Casimir bounds for a Heisenberg magnet in a field on a star with five arms

Site i has spin sᵢ and spin vector Sᵢ (ħ = 1). Enclose the lowest eigenvalue E₀ of
  H = S₁·S₂ + 3S₁·S₃ + 5S₁·S₄ + S₁·S₅ + 3S₁·S₆ − 19Σᵢ Sᵢᶻ, with all spins 3/2

Bounds are rounded outwards (lower ones down, upper ones up). Percentages come from the rounded numbers as printed.

Giving each term its own lowest eigenvalue, E₀ ≥ −879/4. Larger blocks can do better, and the addition of angular momenta solves some of them.

Two groups of sites whose spins add up to p and q have, at total spin S, a scalar product of at least [S(S+1) − p(p+1) − q(q+1)]/2. When a block's field μ equals one of its allowed values of S, S(S+1)/2 − μS is least there. Allowing single bonds to take shares of the field, write H as the sum of the left sides in
  18(−S₂ᶻ) ≥ −27
  15(−S₃ᶻ) ≥ −45/2
  9(−S₄ᶻ) ≥ −27/2
  18(−S₅ᶻ) ≥ −27
  16(−S₆ᶻ) ≥ −24
  S₁·S₂ − (S₁ + S₂)ᶻ ≥ (2 − 2·(15/4))/2 − 1 = −15/4
  2[S₁·S₃ − (S₁ + S₃)ᶻ] ≥ 2[(2 − 2·(15/4))/2 − 1] = −15/2
  S₁·S₃ − 2(S₁ + S₃)ᶻ ≥ (6 − 2·(15/4))/2 − 4 = −19/4
  5[S₁·S₄ − 2(S₁ + S₄)ᶻ] ≥ 5[(6 − 2·(15/4))/2 − 4] = −95/4
  S₁·S₅ − (S₁ + S₅)ᶻ ≥ −15/4
  3[S₁·S₆ − (S₁ + S₆)ᶻ] ≥ 3[(2 − 2·(15/4))/2 − 1] = −45/4
The shared terms add up: −18 − 1 = −19 for S₂ᶻ, S₅ᶻ; −15 − 2 − 1·2 = −19 for S₃ᶻ; −9 − 5·2 = −19 for S₄ᶻ; −16 − 3 = −19 for S₆ᶻ; −1 − 2 − 1·2 − 5·2 − 1 − 3 = −19 for S₁ᶻ; 2 + 1 = 3 for S₁·S₃. So E₀ ≥ −675/4 = −168.75.

Allowing stars (a site with some of its neighbours), write H as the sum of the left sides in
  11(−S₂ᶻ) ≥ −33/2
  2(−S₃ᶻ) ≥ −3
  11(−S₅ᶻ) ≥ −33/2
  2(−S₆ᶻ) ≥ −3
  2[S₁·S₄ − (S₁ + S₄)ᶻ] ≥ −15/2
  S₁·(S₃ + S₄ + S₆) − 4(S₁ + S₃ + S₄ + S₆)ᶻ ≥ (20 − 15/4 − 99/4)/2 − 16 = −81/4
  S₁·(S₃ + S₄ + S₆) − 5(S₁ + S₃ + S₄ + S₆)ᶻ ≥ (30 − 15/4 − 99/4)/2 − 25 = −97/4
  S₁·(S₂ + S₃ + S₄ + S₅ + S₆) − 8(S₁ + S₂ + S₃ + S₄ + S₅ + S₆)ᶻ ≥ (72 − 15/4 − 255/4)/2 − 64 = −247/4
Here −11 − 1·8 = −19 for S₂ᶻ, S₅ᶻ; −2 − 1·4 − 1·5 − 1·8 = −19 for S₃ᶻ, S₆ᶻ, S₁ᶻ, S₄ᶻ; 2 + 1 + 1 + 1 = 5 for S₁·S₄; 1 + 1 + 1 = 3 for S₁·S₃, S₁·S₆. So E₀ ≥ −611/4 = −152.75.

For an upper bound, take the state with
  S₃ + S₄ + S₆ (spin 9/2) and S₁ coupled to spin 4 up, with scalar product −17/4 and ⟨S₁ᶻ⟩ = −1/10, ⟨S₃ᶻ⟩ = ⟨S₄ᶻ⟩ = ⟨S₆ᶻ⟩ = 41/30
  S₂ᶻ = S₅ᶻ = 3/2
In a group of sites at its largest spin p, Sᵢ acts as sᵢ/p times the group's spin, and an inner bond gives sᵢsⱼ. The moments follow from a rule: if spins p and q are coupled to total spin S with Sᶻ = S, the first has the mean z component [S(S+1) + p(p+1) − q(q+1)]/(2S + 2). A bond between separate factors of the state gives ⟨Sᵢᶻ⟩⟨Sⱼᶻ⟩. This gives ⟨H⟩ = (−1/10)·(3/2) + 3·(−17/12) + 5·(−17/12) + (−1/10)·(3/2) + 3·(−17/12) − 19·7 = −8933/60 ≤ −148.8833.

Hence −152.75 ≤ E₀ ≤ −148.8833, a gap of 2.6% of the trial energy's depth below the spectrum's mean (at 0). Numerically (uncertified) E₀ ≈ −149.7461, so the lower bound has 78% of the slack.